Ground state of a quantum graph with one independent loop and four Dirichlet ends

The wires are AB, AD, AN, BC, BE, DG, EF, EH, GI, GJ, IK, IL, JM, KN, DO, JO, KO, NO of length 1. On each, the Hamiltonian is −d²/dx². At an end marked O, ψ = 0. At the vertices A to N, ψ is continuous and its outgoing slopes add up to zero. Bound the lowest level λ₁.

Bounds are rounded outwards (lower ones down, upper ones up), and the tabulated energies are rounded up. Gaps come from the printed bounds.

The total length is 18, and cutting AB, BC, BE, EF, EH, IL or JM would isolate a part from O, so rearrangement onto an interval with one free end gives λ₁ ≥ π²/1296 ≥ 0.00761.

The torsion function w solves −w″ = 1. Its vertex values, named after the vertices, obey Σ(own − neighbour's)/ℓ = Σℓ/2, summed over a vertex's wires, of lengths ℓ:

6A − 2B − 2D − 2N = 3
−2A + 6B − 2C − 2E = 3
−2B + 2C = 1
−2A + 6D − 2G = 3
−2B + 6E − 2F − 2H = 3
−2E + 2F = 1
−2D + 6G − 2I − 2J = 3
−2E + 2H = 1
−2G + 6I − 2K − 2L = 3
−2G + 6J − 2M = 3
−2I + 6K − 2N = 3
−2I + 2L = 1
−2J + 2M = 1
−2A − 2K + 6N = 3

So (A, B, C, D, E, F, G, H, I, J, K, L, M, N) = (1053, 1692, 1763, 658, 2047, 2118, 708, 2118, 757, 496, 522, 828, 567, 596)/142.

wire | ℓ | w, with x from the first end | maximum | ∫w | ∫w²
AB | 1 | 1053/142 + 5x − x²/2 | 11.92 at B | 9.75 | 96.7
AD | 1 | 1053/142 − 162x/71 − x²/2 | 7.415 at A | 6.11 | 38.0
AN | 1 | 1053/142 − 193x/71 − x²/2 | 7.415 at A | 5.89 | 35.6
BC | 1 | 846/71 + x − x²/2 | 12.42 at C | 12.25 | 150.1
BE | 1 | 846/71 + 3x − x²/2 | 14.42 at E | 13.25 | 176.1
DG | 1 | 329/71 + 121x/142 − x²/2 | 4.997 at x = 121/142 | 4.89 | 24.0
EF | 1 | 2047/142 + x − x²/2 | 14.915 at F | 14.75 | 217.6
EH | 1 | 2047/142 + x − x²/2 | 14.915 at H | 14.75 | 217.6
GI | 1 | 354/71 + 60x/71 − x²/2 | 5.343 at x = 60/71 | 5.24 | 27.5
GJ | 1 | 354/71 − 141x/142 − x²/2 | 4.986 at G | 4.32 | 18.9
IK | 1 | 757/142 − 82x/71 − x²/2 | 5.331 at I | 4.59 | 21.3
IL | 1 | 757/142 + x − x²/2 | 5.831 at L | 5.66 | 32.1
JM | 1 | 248/71 + x − x²/2 | 3.993 at M | 3.83 | 14.7
KN | 1 | 261/71 + 145x/142 − x²/2 | 4.197 at N | 4.02 | 16.2
DO | 1 | 329/71 − 587x/142 − x²/2 | 4.634 at D | 2.40 | 7.6
JO | 1 | 248/71 − 425x/142 − x²/2 | 3.493 at J | 1.83 | 4.4
KO | 1 | 261/71 − 451x/142 − x²/2 | 3.676 at K | 1.92 | 4.8
NO | 1 | 298/71 − 525x/142 − x²/2 | 4.197 at N | 2.18 | 6.2

For a positive function, the least value of −w″/w is a lower bound (Barta), so λ₁ ≥ 1/max w ≥ 0.06704. As a trial state, w gives λ₁ ≤ ∫w/∫w² ≈ 117.6/1109, at most 0.1061.

Grounding one more vertex (ψ = 0 there) gives a lowest level of at most λ₂. The new torsion function peaks at 15/2 for A, 4.517 for B, 6.853 for C, 11.92 for D, 4.799 for E, 5.244 for F, 333/25 for G, 5.244 for H, 13.72 for I, 43/3 for J, 519/38 for K, 14.29 for L, 249/17 for M and 12.17 for N. With B grounded it has A = 1017/526, C = 1/2, D = 611/263, E = 5/2, F = 3, G = 930/263, H = 3, I = 2113/526, J = 728/263, K = 657/263, L = 1188/263, M = 1719/526, N = 520/263 and peaks at L, so Barta gives λ₂ ≥ 0.221.

With more digits, the energy of w is 117.63/1109.0 ≈ 0.10607, and its variance is 18/1109.0 − 0.10607² ≈ 0.00498. Temple's bound is 0.10607 − 0.00498/(0.221 − 0.10607), so λ₁ ≥ 0.0627, no better than Barta's 0.06704. Each further step solves −v″ = w and replaces w by v. The table gives its energy and variance, and Temple's bound both with λ₂ ≥ 0.221 and with λ₂ ≥ 0.328, which an exact count of levels proves.

step | upper | variance | lower, with 0.221 | with 0.328 | smaller gap/upper | time so far
1 | 0.1061 | 0.00498 | 0.0627 | 0.0836 | 21% | <1 ms
2 | 0.092778 | 0.0002701 | 0.09067 | 0.09162 | 1.2% | 3 ms
3 | 0.091735 | 2.1×10⁻⁵ | 0.091572 | 0.091646 | 0.097% | 6 ms
4 | 0.0916533 | 1.628×10⁻⁶ | 0.0916407 | 0.0916464 | 0.0075% | 8 ms